Ising model on the bcc lattice, with J₁, J₂, J₄, J₅, J₆ and J₇

The infinite bcc lattice consists of the integer points (x, y, z) with all three coordinates even or all odd, with metric R² = x² + y² + z². Each site has a spin σ = ±1, and H = Σ J σᵢσⱼ, counting each pair once, with couplings labelled by symmetry class.

class | R² | example | pairs per site
1 | 3 | (0,0,0) to (1,1,1) | 4
2 | 4 | (0,0,0) to (2,0,0) | 3
4 | 11 | (0,0,0) to (3,1,1) | 12
5 | 12 | (0,0,0) to (2,2,2) | 4
6 | 16 | (0,0,0) to (4,0,0) | 3
7 | 19 | (0,0,0) to (3,3,1) | 12

Bound the ground-state energy per site, E₀, for (J₁, J₂, J₄, J₅, J₆, J₇) = (10, −4, −4, 8, −4, 3) and (−20, 15, 9, −5, −10, 1).

With spatial averages C = ⟨σᵢσⱼ⟩, the energy per site is E = 4J₁C₁ + 3J₂C₂ + 12J₄C₄ + 4J₅C₅ + 3J₆C₆ + 12J₇C₇. An inequality that holds in every state of a small cluster can be averaged over all the cluster's symmetry images. That makes it a linear constraint on these moments in any configuration, periodic or not. Below, a, b, c, … are the values on a cluster's sites, in order, and brackets give the classes of their pairs. Each step adds a constraint that the last optimum violates, and minimizes E again. The steps were picked from a wider search, with the final certificate known.

For (10, −4, −4, 8, −4, 3), E = 40C₁ − 12C₂ − 48C₄ + 32C₅ − 12C₆ + 36C₇. Term by term, E ≥ −180 at the moments (C₁, C₂, C₄, C₅, C₆, C₇) = (−1, 1, 1, −1, 1, −1).
On the triangle a (1,1,−1), b (0,0,0), c (3,3,1) [ab in class 1; ac in 5; bc in 7], ⟨(a+b+c)²⟩ = 3 + 2C₁ + 2C₅ + 2C₇ ≥ 1, as the sum is odd, so L₁ = 1 + C₁ + C₅ + C₇ ≥ 0. It was −2 at the last optimum; now linear programming gives E ≥ −116 at (−1, 1, 1, 1, 1, −1).
On the triangle a (−2,0,0), b (0,0,0), c (1,3,1) [ab in 2; bc in 4; ac in 7], (a−b+c)² ≥ 1 gives L₂ = 1 − C₂ − C₄ + C₇ ≥ 0. It was −2; now E ≥ −108 at (−1, 1, 1, −1, 1, 1).
On (0,0,0), (1,1,1), (2,2,2) [ab, bc in 1; ac in 5], (a+b+c)² ≥ 1 gives L₃ = 1 + 2C₁ + C₅ ≥ 0. It was −2; now E ≥ −92 at (−1, −1, 1, 1, 1, −1).
On (0,0,0), (4,0,0), (1,3,1) [ac in 4; ab in 6; bc in 7], (b+c−a)² ≥ 1 gives L₄ = 1 − C₄ − C₆ + C₇ ≥ 0. It was −2; now E ≥ −80 at (0, 0, 1, −1, 0, 0).
On (1,3,−1), (0,0,0), (3,1,1) [ab, bc in 4; ac in 5], (a−b+c)² ≥ 1 gives L₅ = 1 − 2C₄ + C₅ ≥ 0. It was −2; now E ≥ −68 at (−1, −1, 1, 1, −1, −1).
On (0,0,0), (3,3,1), (0,0,2) [ac in 2; ab, bc in 7], (a+b+c)² ≥ 1 gives L₆ = 1 + C₂ + 2C₇ ≥ 0. It was −2; now E ≥ −62 at (−1/2, 0, 1/2, 0, 0, −1/2).
On a (−2,0,0), b (2,0,0), c (0,2,0), d (1,1,1), e (−1,−1,3), add these lines, whose means follow the arrows:
  bd + cd → 2C₁
  −(ad + ae) → −2C₄
  de → C₅
  −ab → −C₆
  be + ce → 2C₇
  bc − ac → 0, in a further class 3, with R² = 8
Over 2⁵ states the least sum is −2, so L₇ = 2 + 2C₁ − 2C₄ + C₅ − C₆ + 2C₇ ≥ 0. It was −1; now E ≥ −56 at (0, 1, 0, −1, 1, 0).
On a (1,−1,−1), b (−1,1,−1), c (0,0,0), d (2,0,0), e (0,2,0), f (−1,−1,1), g (0,0,2), k (2,2,2) [ac, ad, bc, be, cf, fg in 1; cd, ce, cg in 2; ab, af, bf, de, dg, dk, eg, ek, gk in 3; ae, ag, bd, bg, df, ef in 4; ck in 5; ak, bk, fk in 7], ⟨(a+b+3c−d−e+f−g+2k)²⟩ = 19 + 12C₁ − 18C₂ − 12C₄ + 12C₅ + 12C₇ ≥ 1, so L₈ = 3 + 2C₁ − 3C₂ − 2C₄ + 2C₅ + 2C₇ ≥ 0. It was −2; now E ≥ −50 at (−1/2, 0, 1/2, 0, −1, −1/2).
On a (1,−1,−1), b (0,2,0), c (2,2,0), d (−1,1,1), e (1,1,1), f (3,1,1), g (0,0,2), k (2,0,2) [bd, be, ce, cf, dg, eg, ek, fk in 1; bc, de, ef, gk in 2; ae, bg, ck in 3; ab, ac, ag, ak, bf, cd, dk, fg in 4; ad, af, bk, cg in 5; df in 6], ⟨(b+c+e+g+k−2a−d−f)²⟩ = 11 − 24C₄ + 12C₅ + 2C₆ ≥ 1, so L₉ = 5 − 12C₄ + 6C₅ + C₆ ≥ 0. It was −2; now E ≥ −48 at (0, 1/3, 0, −1, 1, 0).
The certificate is E + 48 = 2L₁ + 2L₃ + 13L₇ + 4L₈ + (7/6)L₉ + (1/6)(1 − C₆), in which no term is negative. From above, a search of periodic cells suggests σ = −1 only where z ≡ 0, 1 mod 4 (4-site cell, B11 order). Per cell 8 of 16, 4 of 12, 24 of 48, 16 of 16, 0 of 12 and 24 of 48 pairs are antiparallel, which matches the optimum, so E₀ = −48.
Relative to the ordering energy (a uniformly random configuration’s energy minus this one’s), 48, the gap went 275%, 142%, 125%, 92%, 67%, 42%, 29%, 17%, 4.2%, 0, and dropping one constraint reopens it to 1.9% (L₁), 8.3% (L₃), 26% (L₇), 17% (L₈) or 4.2% (L₉). For general couplings the multipliers are J₂ + 6J₄ + 4J₅ + 6J₇ − 2J₁ on L₁, 2J₁ − 6J₇ on L₃, (2J₁ + J₂ − 6J₄ − 4J₅ + 6J₇)/2 on L₇, −J₂ on L₈, (J₂ + 4J₅ − 2J₁ − 6J₄ − 6J₇)/12 on L₉ and (30J₄ + 28J₅ − 14J₁ − 5J₂ − 36J₆ − 42J₇)/12 on (1 − C₆). Varying J₂ alone, the proof holds for −6 ≤ J₂ ≤ −18/5.

For (−20, 15, 9, −5, −10, 1), E = −80C₁ + 45C₂ + 108C₄ − 20C₅ − 30C₆ + 12C₇. With L₁ to L₉, E ≥ −283 at (1, −1, −1, 1, 1, 0).
On (0,0,0), (0,2,0), (3,1,1) [ab in 2; ac, bc in 4], (a+b+c)² ≥ 1 gives L₁₀ = 1 + C₂ + 2C₄ ≥ 0. It was −2; now E ≥ −205 at (1, 1, −1, 1, 1, −1).
On (0,0,0), (4,0,0), (1,1,1) [ac in 1; bc in 4; ab in 6], (b+c−a)² ≥ 1 gives L₁₁ = 1 − C₁ + C₄ − C₆ ≥ 0. It was −2; now E ≥ −145 at (1, −1, 0, 1, 0, 0).
On the sites of L₁, (b+c−a)² ≥ 1 gives L₁₂ = 1 − C₁ − C₅ + C₇ ≥ 0. It was −1; now E ≥ −133 at (1, −1, 0, 1, 0, 1).
On (0,0,0), (2,0,0), (1,1,1) [ac, bc in 1; ab in 2], (a+b−c)² ≥ 1 gives L₁₃ = 1 − 2C₁ + C₂ ≥ 0. It was −2; now E ≥ −121 at (1, 1, −1, 1, −1, 1).
On (−2,0,0), (1,1,1), (0,2,2) [bc in 1; ab in 4; ac in 5], (a+b−c)² ≥ 1 gives L₁₄ = 1 − C₁ + C₄ − C₅ ≥ 0. It was −2; now E ≥ −105 at (1, 1, −1, −1, −1, −1).
On (0,0,0), (3,3,1), (1,1,3) [ac in 4; bc in 5; ab in 7], (a+b+c)² ≥ 1 gives L₁₅ = 1 + C₄ + C₅ + C₇ ≥ 0. It was −2; now E ≥ −100 at (1/2, 0, −1/2, 0, 0, −1/2).
On a (0,0,0), b (2,0,0), c (0,2,0), d (3,3,1), e (0,0,2), f (2,2,2), g (3,1,3), k (1,3,3) [df, fg, fk in 1; ab, ac, ae in 2; bc, be, bf, ce, cf, dg, dk, ef, gk in 3; bd, bg, cd, ck, eg, ek in 4; af in 5; ad, ag, ak, bk, cg, de in 7], ⟨(3a+b+c+d+e−2f+g+k)²⟩ = 19 − 12C₁ + 18C₂ + 12C₄ − 12C₅ + 24C₇ ≥ 1, so L₁₆ = 3 − 2C₁ + 3C₂ + 2C₄ − 2C₅ + 4C₇ ≥ 0. It was −1; now E ≥ −881/9 at (5/9, 1/9, −5/9, −1/9, −1/9, −1/3).
On a cluster of 10 sites, optimized weights (not listed), checked on all 2¹⁰ states, give L₁₇ = 9 − 14C₁ + 6C₂ + 18C₄ − 2C₅ − 5C₆ ≥ 0. It was −22/3; now E ≥ −475/7 at (−2/7, −1, 0, 1, 1, 5/14).
On a (0,0,0), b (2,0,0), c (0,2,0), d (3,1,1), e (1,3,1), f (0,0,2), g (2,2,2), k (1,1,3) [bd, ce, dg, eg, fk, gk in 1; ab, ac, af in 2; bc, bf, bg, cf, cg, de, dk, ek, fg in 3; ad, ae, ak, be, bk, cd, ck, df, ef in 4; ag in 5], ⟨(3a+b+c+d+e+f−2g+k)²⟩ = 19 − 6C₁ + 18C₂ + 30C₄ − 12C₅ ≥ 1, so L₁₈ = 3 − C₁ + 3C₂ + 5C₄ − 2C₅ ≥ 0. It was −12/7; now E ≥ −65 at (0, −1/3, 0, 1, 1, 0).
The certificate is E + 65 = (12/5)L₄ + (13/5)L₁₁ + (12/5)L₁₆ + 5L₁₇ + (13/5)L₁₈. Take σ = −1 only where x − z ≡ 0 mod 4 (2-site cell). Per cell 4 of 8, 4 of 6, 12 of 24, 0 of 8, 0 of 6 and 12 of 24 pairs are antiparallel, which matches the optimum, so E₀ = −65.
Relative to the ordering energy, 65, the gap went 335%, 215%, 123%, 105%, 86%, 62%, 54%, 51%, 4.4%, 0, and dropping one constraint reopens it to 0.77% (L₁₁), 3.2% (L₁₆), 51% (L₁₇) or 4.4% (L₁₈). Dropping just L₄ costs nothing. The simpler choice of σ = +1 everywhere has moments (1, 1, 1, 1, 1, 1), so the certificate's nonzero terms are L₁₆ = 8, L₁₇ = 12 and L₁₈ = 8, and it lies (12/5)·8 + 5·12 + (13/5)·8 = 100 above the lower bound.

The searches whose results were kept took 2 s.